Ground state of 16 particles with the Coulomb repulsion 1/r on a ring torus

16 identical classical particles lie on the torus (ρ − 1.25)² + z² = 1 (ρ is the distance from the z axis). Each of the 120 pairs adds v = 1/r, with r the straight-line distance. Enclose the lowest energy E₀ over all configurations.

Bounds are rounded outwards (lower ones down, upper ones up). Gaps come from the printed bounds.

The tangent in r² at r = 3.29 gives v ≥ 0.45592 − 0.014041r² (rounded outwards). All points lie in a ball of squared radius 5.0625, so Σ_pairs r² ≤ 1296, and E₀ ≥ 36.5. A regular 16-gon at ρ = 2.25 has the distances 0.878, 1.722, 2.5, 3.182, 3.742, 4.157, 4.414, 4.5. Unrounded, they give v = 1.139, 0.5807, 0.4000, 0.3143, 0.2673, 0.2405, 0.2266, 0.2222, so E₀ ≤ 52.48.

The best of 600 numerical descents (point group D8d), with its particles grouped by place on the meridian, and with distances and energies from the unrounded positions:
particles | ρ | z | azimuths φ (°) | nearest r | Σv within
8 | 2.01 | 0.65 | 0 45 90 135 180 225 270 315 | 1.518 | 11.1629
8 | 2.01 | −0.65 | 23 67 113 157 203 247 293 337 | 1.518 | 11.1629
Pairs between rows add 25.0480. The total, verified and rounded up, gives E₀ ≤ 47.3738.

Let K(x, x′) = Σ_m K_m(s, s′) cos m(φ − φ′), s being the place on the meridian. If each K_m is a positive semidefinite form in a few functions of s, then Σ_ij K, with i = j included, is a sum of squares. Subtracting it and sharing the one-body terms among the pairs gives E₀ ≥ 120 min [v − 2K(x, x′) + W(x) + W(x′)] with W = −K(x, x)/15. With functions adapted to the trial configuration above, a semidefinite program picks K at sampled positions, and the minimum is then bounded rigorously on small cells that cover all positions. Its dual, the relaxed optimum, is a pair distribution that no configuration need have. The table gives its (uncertified) particle count and mean z in zones cut midway between the rows above, omitting zones with under 0.01 and merging neighbours whose means nearly coincide. Gaps are relative to 16a|v′(a)| = 10.5, with a = 1.52 the median nearest distance.
functions for m = 0, 1, … | relaxed optimum | lower bound | gap | seconds
4 2 1 | 16 at 0.01 | 41.81 | 53% | 4.6
5 3 2 1 1 | 8.06 at 0.61, 7.94 at −0.62 | 46.20 | 11% | 6.0
8 5 4 3 2 1 1 | 8.01 at 0.66, 7.99 at −0.66 | 47.147 | 2.2% | 6.5
10 7 6 5 4 4 3 2 2 1 | 8 at 0.65, 8 at −0.65 | 47.3657 | 0.077% | 7.6

A harmonic costs nothing on a thin ring where its own sum vanishes. On the trial's first row of 8, the unrounded angles give Σ_ij cos m(φ − φ′) = 0, 0, 0, 0, 0, 0, 0, 64, 0 for m = 1 to 9. Most of the best kernel's gap of 0.0081 is lost in passing from sampled positions to whole cells.

In all, 47.3657 ≤ E₀ ≤ 47.3738, a gap of 0.077% against the tangent's 104%.